Certifying the spin gap of a 2×6 ladder in the Hubbard model

The 12 sites have one orbital each, and the 16 bonds are 1–2–3–4–5–6, 7–8–9–10–11–12, 1–7, 2–8, 3–9, 4–10, 5–11 and 6–12. The Hamiltonian is H = −t Σ hᵢⱼ + Σ εᵢnᵢ + U Σ nᵢ↑nᵢ↓, where hᵢⱼ = Σσ (c†ᵢσ cⱼσ + h.c.) hops along a bond. Here t = 1 and U = 3, so energies are in units of t. The site energy εᵢ is −2 on sites 2, 5, 8 and 11, and 0 elsewhere.

For 10 electrons in this finite lattice model, E(S) is the lowest energy with total spin S. Which spin lies lowest, and by how much?

Bounds are rounded outwards (lower ones down, upper ones up). Gaps and ratios come from the rounded numbers.

The one-electron levels are −3.879, −3.651, −1.879, −1.653, −1.651, −0.726, −0.468, 0.347, 0.377, 1.274, 1.532 and 2.377, so 10 free electrons close a shell below a gap of 0.925. Site by site, the frontier orbitals are (0.17, 0.45, 0.12, −0.12, −0.45, −0.17, −0.17, −0.45, −0.12, 0.12, 0.45, 0.17) at −1.651 and (0.45, −0.12, −0.17, 0.17, 0.12, −0.45, 0.45, −0.12, −0.17, 0.17, 0.12, −0.45) at −0.726. The table has the first four of the six possible spins.

S | multiplets | free electrons | E(S) ≤ (Lanczos vector)
0 | 169,884 | −25.43 | −18.878
1 | 283,140 | −24.50 | −18.766
2 | 141,570 | −23.32 | −18.227
3 | 30,030 | −21.09 | −17.016

The trial states suggest Δ = E(1) − E(0) ≈ 0.112, but a positive lower bound on Δ needs a lower bound on E(1) above −18.878. We minimize ⟨H⟩ over moments for which ⟨A†B⟩ is a positive semidefinite matrix, and verify the dual solution in interval arithmetic. The sector enters as ⟨A†Z⟩ = 0 for Z = Σnᵢ − 10 and the total Sᶻ − S and S⁺, which annihilate a multiplet's top state. Moments are averaged over the four permutations of the sites that preserve H. Rung 0 draws A and B from 1, cᵢσ, nᵢ, nᵢ↑nᵢ↓, cᵢ↑cᵢ↓ and the spins Sᵢ, and each later rung adds a family, all together with adjoints, spin-rotated images and i ↔ j.

rung | added | moments | seconds | E(0) ≥ | E(1) ≥ | Δ ≥ | Δ ≤
0 | – | 144 and 255 | 0.2 | −23.242 | −23.233 | −4.355 | 4.476
1 | nᵢ↓cᵢ↑ on the 12 sites | 198 and 363 | 0.3 | −20.130 | −19.893 | −1.015 | 1.364
2 | Sᶻᵢcⱼ↑ + S⁻ᵢcⱼ↓ on the 16 bonds | 481 and 950 | 2.1 | −19.469 | −19.339 | −0.461 | 0.703
3 | Sᶻᵢcₖ↑ + S⁻ᵢcₖ↓ on the 18 pairs i, k two bonds apart | 1026 and 2145 | 8.4 | −19.305 | −19.187 | −0.309 | 0.539
4 | nᵢcⱼ↑ on the 16 bonds | 1678 and 3489 | 30 | −19.269 | −19.144 | −0.266 | 0.503
5 | c†ᵢσ cⱼσ′ and cᵢσ cⱼσ′ on the 16 bonds | 1966 and 4243 | 43 | −19.267 | −19.139 | −0.261 | 0.501

No rung proves Δ > 0: the last leaves 0.373 between the bounds on E(1), which is 3.3 times the expected gap. The differences of each rung's two lower bounds, 0.237, 0.130, 0.118, 0.125 and 0.128 from rung 1 on, are only estimates. At rung 3, a rotation-invariant mixture with only ⟨S²⟩ ≥ 2 has 1026 moments and gives E(1) ≥ −19.305, a loss of 0.118. Keeping Sᶻ = 1 but dropping the condition on S⁺ gives −19.187, with no loss at these digits.

Some uncertified moments at rung 5, beside the symmetry-averaged trial states', are:

moment | S = 0, optimum | S = 0, trial | S = 1, optimum | S = 1, trial
⟨Sᶻ₁⟩ | 0.000 | 0.000 | 0.120 | 0.126
⟨Sᶻ₂⟩ | 0.000 | 0.000 | 0.100 | 0.110
⟨Sᶻ₃⟩ | 0.000 | 0.000 | 0.030 | 0.013
⟨h₁₂⟩ | 1.089 | 1.349 | 1.010 | 1.030
⟨h₁₇⟩ | 0.769 | 0.465 | 0.828 | 0.799
⟨h₂₃⟩ | 0.999 | 0.981 | 0.963 | 0.956
⟨h₂₈⟩ | 0.425 | 0.163 | 0.512 | 0.492
⟨h₃₄⟩ | 0.901 | 0.970 | 0.897 | 0.936
⟨h₃₉⟩ | 0.636 | 0.559 | 0.670 | 0.664
electrons per orbital at −1.879 | 1.751 | 1.797 | 1.698 | 1.786
electrons per orbital at −1.653 | 1.776 | 1.814 | 1.774 | 1.844
electrons per orbital at −1.651 | 1.177 | 1.704 | 1.053 | 1.002
electrons per orbital at −0.726 | 0.890 | 0.238 | 0.968 | 0.970

For other values of U the first rungs give these lower bounds on Δ.

U | E(0) ≤ | E(1) ≤ | difference | rung 1 | rung 2 | rung 3
−8 | −58.450 | −52.956 | 5.494 | 4.624 | 5.004 | 5.147
−2 | −32.193 | −30.739 | 1.454 | 1.106 | 1.239 | 1.294
1 | −22.714 | −22.226 | 0.488 | 0.268 | 0.363 | 0.403
2 | −20.533 | −20.313 | 0.220 | −0.418 | −0.115 | −0.019
4 | −17.661 | −17.556 | 0.105 | −1.458 | −0.687 | −0.490
8 | −15.124 | −14.944 | 0.180 | −2.352 | −1.039 | −0.757
16 | −13.475 | −13.334 | 0.141 | −2.883 | −1.192 | −0.879